Effective mass along ∇x from the ground state's density, in a body-centred tetragonal lattice with space group I4̄

In the infinite continuum, H = −∇² + (∇²√ρ)/√ρ has ground state √ρ, where

ρ = 1 + 0.2 C₁ + 0.35 C₂
C₁ = cos x cos z + cos y cos z
C₂ = cos(2x − y) sin z − cos(x + 2y) sin z

The coordinates are the phases of the reciprocal basis vectors, in which ∇² = ∂x² + ∂y² + 0.75∂z². For small k along ∇x the lowest band is φ|k|². Bound φ = m/m*, which is also a mean-field condensate's superfluid fraction at this density.

Bounds and percentage ranges are rounded outwards (lower limits down, upper ones up). Percentages come from the printed numbers.

For periodic u, the state √ρ exp(iκ(x + u)) has energy κ²J, where J = ⟨ρ|∇(x + u)|²⟩ is a mean over the cell. The best u is exact to order κ², so φ = min J. Subdividing the cell proves 0.26 ≤ ρ ≤ 1.74, so φ ≥ 0.26. By Cauchy–Schwarz, any conserved current also gives a lower bound. A uniform one gives φ ≥ 1/⟨1/ρ⟩ ≥ 0.90, and straight streamlines (Leggett) the mean of each line's harmonic mean, φ ≥ 0.91. At fixed x, ρ averages to 1, so no u(x) improves on φ ≤ 1.

Any u has a residual r = ∇·ρ∇(x + u), and correcting it would lower J by exactly ⟨r (−∇·ρ∇)⁻¹ r⟩. Replacing ρ there by its extremes puts the minimum between J − R/0.26 and J − R/1.74, where R = ⟨r (−∇²)⁻¹ r⟩. These 25 waves are needed, with −∇²f = tf:

wave | t | mean square
f₁ = sin x cos z | 1.75 | 1/4
f₂ = sin(2x − y) sin z | 5.75 | 1/4
f₃ = sin(x + 2y) sin z | 5.75 | 1/4
f₄ = sin(x + y) | 2 | 1/2
f₅ = sin(x − y) | 2 | 1/2
f₆ = sin 2x | 4 | 1/2
f₇ = sin(x + y) sin 2z | 5 | 1/4
f₈ = sin(x + y) cos 2z | 5 | 1/4
f₉ = sin(x − y) sin 2z | 5 | 1/4
f₁₀ = sin(x − y) cos 2z | 5 | 1/4
f₁₁ = sin 2x sin 2z | 7 | 1/4
f₁₂ = sin 2x cos 2z | 7 | 1/4
f₁₃ = sin 2y sin 2z | 7 | 1/4
f₁₄ = sin(3x + y) | 10 | 1/2
f₁₅ = sin(x − 3y) | 10 | 1/2
f₁₆ = sin(2x + 2y) sin 2z | 11 | 1/4
f₁₇ = sin(2x − 2y) sin 2z | 11 | 1/4
f₁₈ = sin(3x + y) cos 2z | 13 | 1/4
f₁₉ = sin(3x − y) sin 2z | 13 | 1/4
f₂₀ = sin(x + 3y) sin 2z | 13 | 1/4
f₂₁ = sin(x − 3y) cos 2z | 13 | 1/4
f₂₂ = sin(4x − 2y) | 20 | 1/2
f₂₃ = sin(2x + 4y) | 20 | 1/2
f₂₄ = sin(4x − 2y) cos 2z | 23 | 1/4
f₂₅ = sin(2x + 4y) cos 2z | 23 | 1/4

∇x·∇C₁ = −f₁ and ∇x·∇C₂ = −2 f₂ + f₃. So u = 0 has r = −0.2 f₁ − 0.7 f₂ + 0.35 f₃ and R = 0.2²×(1/4)/1.75 + 0.7²×(1/4)/5.75 + 0.35²×(1/4)/5.75 ≈ 0.03234, giving 0.875 ≤ φ ≤ 0.982, which gains nothing from below. Next vary u in f₁, f₂ and f₃.

−∇·(C₁∇f₁) = (1/4) f₄ + (1/4) f₅ + (1/2) f₆ + (5/8) f₈ + (5/8) f₁₀ + (7/8) f₁₂
−∇·(C₂∇f₁) = −(1/8) f₉ + (3/8) f₁₃ − (7/8) f₁₆ + (9/8) f₁₉
−∇·(C₁∇f₂) = (9/8) f₉ + (11/8) f₁₁ + (15/8) f₁₇ + (17/8) f₁₉
−∇·(C₂∇f₂) = −(5/4) f₁₄ − (5/4) f₁₅ + (13/8) f₁₈ + (13/8) f₂₁ + (5/2) f₂₂ − (23/8) f₂₄
−∇·(C₁∇f₃) = (9/8) f₇ + (11/8) f₁₃ + (15/8) f₁₆ + (17/8) f₂₀
−∇·(C₂∇f₃) = (5/4) f₁₄ − (5/4) f₁₅ − (13/8) f₁₈ + (13/8) f₂₁ − (5/2) f₂₃ + (23/8) f₂₅

With coefficients c₁, c₂ and c₃, J = 1 + 0.1 c₁ + 0.35 c₂ − 0.175 c₃ + 0.4375 c₁² + 1.4375 c₂² + 1.4375 c₃². Near its minimum, u = −0.11 f₁ − 0.12 f₂ + 0.06 f₃ has J ≈ 0.96767 and
r = −0.0075 f₁ − 0.01 f₂ + 0.005 f₃ + 0.0055 f₄ + 0.0055 f₅ + 0.011 f₆ − 0.0135 f₇ + 0.01375 f₈ + 0.0221875 f₉ + 0.01375 f₁₀ + 0.033 f₁₁ + 0.01925 f₁₂ − 0.0020625 f₁₃ − 0.07875 f₁₄ − 0.02625 f₁₅ − 0.0561875 f₁₆ + 0.045 f₁₇ + 0.102375 f₁₈ + 0.0943125 f₁₉ − 0.0255 f₂₀ + 0.034125 f₂₁ + 0.105 f₂₂ + 0.0525 f₂₃ − 0.12075 f₂₄ − 0.060375 f₂₅.
Then R ≈ 0.00156 (its largest parts being 20% from f₁₄, 18% from f₂₂ and 13% from f₁₈), so 0.9616 ≤ φ ≤ 0.9668. The best u has the symmetry of ∇x·∇ρ, and all such waves up to a cutoff give:

symmetrized waves in u | J ≤ | φ ≥ | φ ≤ | width/(1 − φ) | time
20 with t ≤ 5.75 | 0.9676 | 0.9617 | 0.9667 | 15% | 6 ms
50 with t ≤ 11.75 | 0.9671 | 0.9630 | 0.9665 | 10% | 2 ms
114 with t ≤ 20 | 0.9662 | 0.9649 | 0.9660 | 3.2% | 8 ms
260 with t ≤ 35.75 | 0.96581 | 0.96568 | 0.96579 | 0.32% | 26 ms
362 with t ≤ 45 | 0.965792 | 0.965696 | 0.965778 | 0.24% | 23 ms

So 1.035434 ≤ m*/m ≤ 1.035523. Second order in ρ − 1 gives 1 − 0.03234, which is provably too high, by 5.4% to 5.8% of 1 − φ. Along ∇z, φ lies in [0.9825, 0.9826], so that direction is lighter.

Changing the modulation gives:

ρ | second order | certified φ
1 + 0.1 C₁ + 0.175 C₂ | 0.9919 | [0.9918, 0.9919]
1 + 0.35 C₂ | 0.9734 | [0.9719, 0.9721]
1 + 0.2 C₁ | 0.9943 | [0.9942, 0.9943]